Frustrating spins 1/2 on a 12-site fragment of the triangular lattice

All 12 sites have spin s = 1/2. H = Σ J Sᵢ·Sⱼ over 19 bonds:
J = 1 on 1–5, 2–6, 2–7, 3–7, 3–8, 4–5, 5–10, 6–10, 6–11, 7–11, 8–9, 8–12
J = x on 1–4, 2–3, 5–6, 6–7, 7–8, 9–12, 10–11
As x rises from 0, bound the first point x* at which the ground state's total spin changes.

Bounds are rounded outwards (lower ones down, upper ones up), and the intercepts and slopes of the states' lines are rounded up. Percentages come from the printed bounds.

Write H = A + xB. For x ≤ 0, Lieb–Mattis applies to the sublattices {1,2,3,4,9,10,11,12} and {5,6,7,8}, of spins 8×1/2 = 4 and 4×1/2 = 2, so S = 2. Let E be the lowest energy with S = 2, and F that of the other 6 sectors. Certified diagonalization (<0.1 s) gives, at x = 0:
S | multiplets | energy ≥ | slope ⟨B⟩ ≤
0 | 132 | −4.692 | 1.012
1 | 297 | −4.772 | 1.220
2 | 275 | −4.851 | 1.361
3 | 154 | −3.455 | 1.318
4 | 54 | −1.536 | 1.571
5 | 11 | 0.566 | 1.622
The one sector left out has energy ≥ 2.999.

Split B into solvable pieces, with S(…) summing spins:
  0.5 S₆·S(5,7) ≥ −0.5×(1/2)×(1 + 1) = −0.5; likewise S₇·S(6,8)
  S₁·S₄ ≥ −(1/2)×(1/2 + 1) = −0.75; likewise S₉·S₁₂
  S₂·S₃ ≥ −(1/2)×(1/2 + 1) = −0.75; likewise S₁₀·S₁₁
  0.5 S₅·S₆ ≥ −0.5×(1/2)×(1/2 + 1) = −0.375; likewise S₇·S₈
Pairs in several pieces get their full J: 2×0.5 = 1 on 5–6, 6–7 (and pairs equivalent by symmetry). So B ≥ −2×0.5 − 2×0.75 − 2×0.75 − 2×0.375 = −4.75. By Weyl, F ≥ −4.772 − 4.75x while E's state at x = 0 gives E ≤ −4.85 + 1.361x, so x* ≥ 0.078/6.111 ≥ 0.0127.

E and F are concave, so they lie above their chords and below their states' lines ⟨A⟩ + x⟨B⟩. The spin holds while one of E's lines is under F's chords, and has changed once one of F's lines is under E's chords. A coarse scan first finds the spin changed at x = 0.5, so start there.
x = 0.5: E ≥ −4.245 with line −4.733 + 0.979x, and F ≥ −4.305 (S = 0) with line −4.541 + 0.475x.
  −4.85 + 1.361x minus F's chord is −0.078 at 0 and 0.1355 at 0.5, so x* ≥ 0.5×0.078/0.2135 ≥ 0.18.
  −4.541 + 0.475x minus E's chord is 0.31 at 0 and −0.0585 at 0.5, so x* ≤ 0.5×0.31/0.3685 ≤ 0.43.
x = 0.3: E ≥ −4.465 with line −4.823 + 1.197x, and F ≥ −4.442 (S = 1) with line −4.723 + 0.938x.
  [0, 0.3] is safe: at worst, at 0.3, −4.463 < −4.442.
  −4.823 + 1.197x minus F's chord is −0.0219 at 0.3 and 0.0805 at 0.5, so x* ≥ 0.3 + 0.2×0.0219/0.1024 ≥ 0.342.
  −4.541 + 0.475x minus E's chord is 0.0665 at 0.3 and −0.0585 at 0.5, so x* ≤ 0.3 + 0.2×0.0665/0.125 ≤ 0.407.
x = 0.37: E ≥ −4.383 with line −4.802 + 1.136x, and F ≥ −4.38 (S = 1) with line −4.686 + 0.829x.
  [0.3, 0.37] is safe: at worst, at 0.37, −4.381 < −4.380.
  −4.802 + 1.136x minus F's chord is −0.00168 at 0.37 and 0.071 at 0.5, so x* ≥ 0.37 + 0.13×0.00168/0.07268 ≥ 0.373.
  −4.686 + 0.829x minus E's chord is 0.00373 at 0.37 and −0.0265 at 0.5, so x* ≤ 0.37 + 0.13×0.00373/0.03023 ≤ 0.387.
x = 0.39: E ≥ −4.3601 with line −4.7953 + 1.1161x, and F ≥ −4.3656 (S = 0) with line −4.6102 + 0.6275x.
  −4.7953 + 1.1161x minus F's chord is −0.002343 at 0.37 and 0.005579 at 0.39, so x* ≥ 0.37 + 0.02×0.002343/0.007922 ≥ 0.3759.
  −4.6102 + 0.6275x minus E's chord is 0.004975 at 0.37 and −0.005375 at 0.39, so x* ≤ 0.37 + 0.02×0.004975/0.01035 ≤ 0.3797.
x = 0.378: E ≥ −4.3736 with line −4.7999 + 1.1282x, and F ≥ −4.3733 (S = 1) with line −4.6811 + 0.8146x.
  [0.37, 0.378] is safe: at worst, at 0.378, −4.3734 < −4.3733.
  −4.7999 + 1.1282x minus F's chord is −0.0001404 at 0.378 and 0.005698 at 0.39, so x* ≥ 0.378 + 0.012×0.0001404/0.0058384 ≥ 0.3782.
  −4.6102 + 0.6275x minus E's chord is 0.000595 at 0.378 and −0.005375 at 0.39, so x* ≤ 0.378 + 0.012×0.000595/0.00597 ≤ 0.3792.

So 0.3782 ≤ x* ≤ 0.3792. The width is 0.26% of the lower end, and Weyl's bound reached 3.4% of that end. To first order in x, S = 0 would cross at (−4.692 + 4.851)/(1.361 − 1.012) ≈ 0.456. Classical spins start to cant near 0.320. Further diagonalization finds a ground state with S = 0 at x = 0.38, 0.5, 1, 1.5, 2, 3, 5 and 10.